Ising model on the Shastry–Sutherland lattice, with J₁, J₂, J₄, J₆, J₇ and h

The infinite Shastry–Sutherland lattice has sites (1,−2), (−2,−1), (2,1), (−1,2), repeated with periods (6,0) and (0,6), with metric R² = x² + y². Each site has a spin σ = ±1, and H = Σ J σᵢσⱼ − Σ h σᵢ, counting each pair once, with couplings labelled by symmetry class.

class | R² | example | pairs per site
1 | 8 | (4,−1) to (2,1) | 1/2
2 | 10 | (2,1) to (−1,2) | 2
4 | 32 | (1,−2) to (5,2) | 1/2
6 | 36 | (−4,1) to (2,1) | 2
7 | 58 | (−5,−2) to (2,1) | 2

Bound the ground-state energy per site, E₀, for (J₁, J₂, J₄, J₆, J₇, h) = (4, −2, 1, −1, 2, 1), (−8, −3, −1, 2, 1, 3), (−8, 2, 2, 2, −1, 13) and (4, 4, −4, 4, 3, 24).

With spatial averages M = ⟨σ⟩ and C = ⟨σᵢσⱼ⟩, the energy per site is E = (1/2)J₁C₁ + 2J₂C₂ + (1/2)J₄C₄ + 2J₆C₆ + 2J₇C₇ − hM. An inequality that holds in every state of a small cluster can be averaged over all the cluster's symmetry images. That makes it a linear constraint on these moments in any configuration, periodic or not. Below, a, b, c, … are the values on a cluster's sites, in order, and brackets give the classes of their pairs. Each step adds a constraint that the last optimum violates, and minimizes E again. The steps were picked from a wider search, with the final certificate known.

For (4, −2, 1, −1, 2, 1), E = −M + 2C₁ − 4C₂ + (1/2)C₄ − 2C₆ + 4C₇. Term by term, E ≥ −27/2 at the moments (M, C₁, C₂, C₄, C₆, C₇) = (1, −1, 1, −1, 1, −1).
On the pair a (4,−1), b (2,1) [in class 1], L₁ = ⟨(1−a)(1−b)⟩ = 1 − 2M + C₁ ≥ 0. It was −2 at the last optimum; now linear programming gives E ≥ −25/2 at (0, −1, 1, −1, 1, −1).
On the triangle a (1,−2), b (2,1), c (8,1) [ab in class 2; bc in 6; ac in 7], ⟨(a−b+c)²⟩ = 3 − 2C₂ − 2C₆ + 2C₇ ≥ 1, as the sum is odd, so L₂ = 1 − C₂ − C₆ + C₇ ≥ 0. It was −2; now E ≥ −17/2 at (0, −1, 1, −1, −1, −1).
On (2,1), (−1,2), (1,4) [bc in 1; ab, ac in 2], (b+c−a)² ≥ 1 gives L₃ = 1 + C₁ − 2C₂ ≥ 0. It was −2; now E ≥ −13/2 at (0, −1, 0, −1, 0, −1).
On (1,−2), (5,2), (−2,5) [ab in 4; ac, bc in 7], (a+b+c)² ≥ 1 gives L₄ = 1 + C₄ + 2C₇ ≥ 0. It was −2; now E ≥ −11/2 at (0, −1, 0, 1, 0, −1).
On (1,−2), (2,1), (−2,5) [ab in 2; bc in 4; ac in 7], (a−b+c)² ≥ 1 gives L₅ = 1 − C₂ − C₄ + C₇ ≥ 0. It was −1; now E ≥ −31/6 at (0, −1, 0, 1/3, 1/3, −2/3).
The certificate is E + 31/6 = (1/2)L₁ + 2L₂ + (5/6)L₃ + (5/6)L₄ + (1/3)L₅ + (2/3)(1 + C₁), in which no term is negative. From above, a search of periodic cells suggests σ = −1 only where y ≡ 1, 2, 5 mod 9 (12-site cell). Per cell 6 of 6, 12 of 24, 2 of 6, 8 of 24 and 20 of 24 pairs are antiparallel, which matches the optimum, so E₀ = −31/6.
Relative to the ordering energy (a uniformly random configuration’s energy minus this one’s), 31/6, the gap went 161%, 142%, 65%, 26%, 6.5%, 0, and dropping one constraint reopens it to 19% (L₁), 26% (L₂), 32% (L₃), 26% (L₄) or 6.5% (L₅). For general couplings the multipliers are h/2 on L₁, −2J₆ on L₂, (J₄ + 4J₆ − 6J₂ − 2J₇)/6 on L₃, (J₄ + 4J₆ + 4J₇)/6 on L₄, (2J₆ + 2J₇ − J₄)/3 on L₅ and (3J₁ + 6J₂ − J₄ − 4J₆ + 2J₇ − 3h)/6 on (1 + C₁). Varying J₄ alone, the proof holds for −4 ≤ J₄ ≤ 2. Above 2 the structure is beaten by σ = −1 only where x ≡ 1 mod 3 (4-site cell), with moments (0, −1, 0, −1, 1, 0).

For (−8, −3, −1, 2, 1, 3), E = −3M − 4C₁ − 6C₂ − (1/2)C₄ + 4C₆ + 2C₇. With L₁ to L₅, E ≥ −35/2 at (1, 1, 1, −1/3, −1, −1/3).
On (−5,−2), (2,1) [in class 7], L₆ = ⟨(1−a)(1−b)⟩ = 1 − 2M + C₇ ≥ 0. It was −4/3; now E ≥ −31/2 at (1, 1, 1, 1, −1, 1).
On (1,−2), (2,1), (1,4) [ab, bc in 2; ac in 6], (a−b+c)² ≥ 1 gives L₇ = 1 − 2C₂ + C₆ ≥ 0. It was −2; now E ≥ −10 at (1/2, 1, 0, 1, −1, 0).
On (−4,1), (2,1) [in class 6], L₈ = ⟨(1−a)(1−b)⟩ = 1 − 2M + C₆ ≥ 0. It was −1; now E ≥ −19/2 at (1/5, 1, 1/5, 1/5, −3/5, −3/5).
On (1,−2), (8,1), (1,4) [ac in 6; ab, bc in 7], (a+b+c)² ≥ 1 gives L₉ = 1 + C₆ + 2C₇ ≥ 0. It was −4/5; now E ≥ −55/6 at (1/3, 1, 1/3, 1/3, −1/3, −1/3).
The certificate is E + 55/6 = (1/2)L₅ + (2/3)L₆ + (11/4)L₇ + (5/6)L₈ + (5/12)L₉ + 4(1 − C₁). Take σ = −1 only where x − y ≡ 0, 2, 7 mod 9 (12-site cell). Per cell 0 of 6, 8 of 24, 2 of 6, 16 of 24 and 16 of 24 pairs are antiparallel, which matches the optimum, so E₀ = −55/6.
Relative to the ordering energy, 55/6, the gap went 91%, 69%, 9.1%, 3.6%, 0, and dropping one constraint reopens it to 3.6% (L₅), 3.6% (L₆), 53% (L₇), 9.1% (L₈) or 3.6% (L₉). The simpler choice of σ = −1 only where x − y ≡ 1 mod 4 (8-site cell) has moments (0, 1, 0, 1, −1, 0), so the certificate's nonzero term is L₆ = 1, and it lies (2/3)·1 = 2/3 above the lower bound.

For (−8, 2, 2, 2, −1, 13), E = −13M − 4C₁ + 4C₂ + C₄ + 4C₆ − 2C₇. With L₁ to L₉, E ≥ −20 at (1, 1, −1, −1, 1, 1).
On (2,1), (−1,2) [in class 2], L₁₀ = ⟨(1−a)(1−b)⟩ = 1 − 2M + C₂ ≥ 0. It was −2; now E ≥ −15 at (0, 1, −1, −1, −1, 1).
On the sites of L₉, (a−b+c)² ≥ 1 gives L₁₁ = 1 + C₆ − 2C₇ ≥ 0. It was −2; now E ≥ −13 at (0, 1, −1, −1, −1, 0).
On the sites of L₇, (a+b+c)² ≥ 1 gives L₁₂ = 1 + 2C₂ + C₆ ≥ 0. It was −2; now E ≥ −38/3 at (1/3, 1, −1/3, −1, −1/3, 1/3).
On (1,−2), (5,2) [in class 4], L₁₃ = ⟨(1−a)(1−b)⟩ = 1 − 2M + C₄ ≥ 0. It was −2/3; now E ≥ −12 at (1/3, 1, −1/3, −1/3, −1/3, 1/3).
On a (1,−2), b (2,1), c (1,4), d (−2,5) [ab, bc, cd in 2; bd in 4; ac in 6; ad in 7], ⟨(a+b+c+d−1)²⟩ = 5 − 8M + 6C₂ + 2C₄ + 2C₆ + 2C₇ ≥ 1, so L₁₄ = 2 − 4M + 3C₂ + C₄ + C₆ + C₇ ≥ 0. It was −2/3; now E ≥ −82/7 at (3/7, 1, −1/7, −1/7, −1/7, 3/7).
On a (1,−2), b (2,1), c (−1,2), d (5,2), e (1,4) [ce in 1; ab, bc, bd, be in 2; ac, de in a further class 3, with R² = 20; ad in 4; ae, cd in 6], ⟨(2a+b−c+d+2e−2)²⟩ = 15 − 20M − 4C₁ + 8C₂ + 4C₄ + 6C₆ ≥ 1, so L₁₅ = 7 − 10M − 2C₁ + 4C₂ + 2C₄ + 3C₆ ≥ 0. It was −4/7; now E ≥ −23/2 at (1/2, 1, 0, 0, 0, 1/2).
On (1,−2), (−1,2), (1,4) [bc in 1; ab in 3; ac in 6], (a−b+c)² ≥ 1 gives 1 − C₁ + C₆ − C₃ ≥ 0. On a (1,−2), b (−2,−1), c (2,1), d (−1,2), e (5,2) [ab, ac, bd, cd, ce in 2; ad, bc in 3; ae in 4; de in 6; be in 7], ⟨(a+b+c+d+e−2)²⟩ = 9 − 20M + 10C₂ + 2C₄ + 2C₆ + 2C₇ + 4C₃ ≥ 1, so 4 − 10M + 5C₂ + C₄ + C₆ + C₇ + 2C₃ ≥ 0. Adding these two with weights 2 and 1 cancels C₃ and leaves L₁₆ = 6 − 10M − 2C₁ + 5C₂ + C₄ + 3C₆ + C₇ ≥ 0. It was −1/2; now E ≥ −34/3 at (5/9, 1, 1/9, 1/9, 1/9, 5/9).
The certificate is E + 34/3 = (11/6)L₈ + (7/3)L₁₀ + (7/6)L₁₁ + (2/3)L₁₃ + (1/3)L₁₆ + (10/3)(1 − C₁). Take σ = −1 only at (−7,−4), (−5,−2), (4,−1), (2,1), (10,5), (8,7), (−1,8), (1,10), with periods (18,0), (0,18) (36-site cell). Per cell 0 of 18, 32 of 72, 8 of 18, 32 of 72 and 16 of 72 pairs are antiparallel, which matches the optimum, so E₀ = −34/3.
Relative to the ordering energy, 34/3, the gap went 76%, 32%, 15%, 12%, 5.9%, 3.4%, 1.5%, 0, and dropping one constraint reopens it to 8.1% (L₈), 16% (L₁₀), 10% (L₁₁), 5.9% (L₁₃) or 1.5% (L₁₆). As C₆ = 1/9 + (2/9)L₈ − (10/9)L₁₀ + (1/9)L₁₁ − (2/9)L₁₃ + (2/9)L₁₆ − (4/9)(1 − C₁), any configuration within ε of E₀ has 1/9 − (10/21)ε ≤ C₆ ≤ 1/9 + (2/3)ε.

For (4, 4, −4, 4, 3, 24), E = −24M + 2C₁ + 8C₂ − 2C₄ + 8C₆ + 6C₇. With L₁ to L₁₆, E ≥ −18 at (1/3, −1/3, −1/3, 1, −1/3, −1/3).
On a (1,−2), b (2,1), c (8,1), d (1,4) [ab, bd in 2; ad, bc in 6; ac, cd in 7], ⟨(a+b+c+d−1)²⟩ = 5 − 8M + 4C₂ + 4C₆ + 4C₇ ≥ 1, so L₁₇ = 1 − 2M + C₂ + C₆ + C₇ ≥ 0. It was −2/3; now E ≥ −14 at (1/2, 0, 0, 1, 0, 0).
On a (1,−2), b (−2,−1), c (4,−1), d (−1,2), e (5,2), f (1,4), g (−2,5), add these lines, whose means follow the arrows:
  −(a + c) − 3(e + f) − 4(b + d + g) → −20M
  2df → 2C₁
  2(bd + dg + fg) + ce → 7C₂
  −ae → −C₄
  2(bg + de) + af + bc → 6C₆
  2be + ag + eg → 4C₇
  bf − cf → 0, in a further class 5, with R² = 34
Over 2⁷ states the least sum is −10, so L₁₈ = 10 − 20M + 2C₁ + 7C₂ − C₄ + 6C₆ + 4C₇ ≥ 0. It was −1; now E ≥ −13 at (1/2, 1/2, 0, 1, 0, 0).
The certificate is E + 13 = (1/2)L₅ + (1/2)L₈ + (3/2)L₁₇ + L₁₈ + (1/2)(1 − C₄). Take σ = −1 only where x − y ≡ 1 mod 8 (16-site cell). Per cell 2 of 8, 16 of 32, 0 of 8, 16 of 32 and 16 of 32 pairs are antiparallel, which matches the optimum, so E₀ = −13.
Relative to the ordering energy, 13, the gap went 38%, 7.7%, 0, and dropping one constraint reopens it to 1.5% (L₅), 2.2% (L₈), 5.6% (L₁₇) or 7.7% (L₁₈). For general couplings the multipliers are (8J₇ + 2h − J₁ − 8J₂ − 8J₆)/8 on L₅, (8J₆ + 2h − 5J₁ − 8J₂ − 8J₇)/8 on L₈, (h − 2J₁ − 4J₆)/2 on L₁₀, (8J₂ + 8J₆ + 8J₇ − 7J₁ − 2h)/8 on L₁₇, J₁/4 on L₁₈ and (8J₂ + 8J₆ − J₁ − 4J₄ − 8J₇ − 2h)/8 on (1 − C₄). Varying h alone, the proof holds for 24 ≤ h ≤ 26.

The searches whose results were kept took 0.8 s.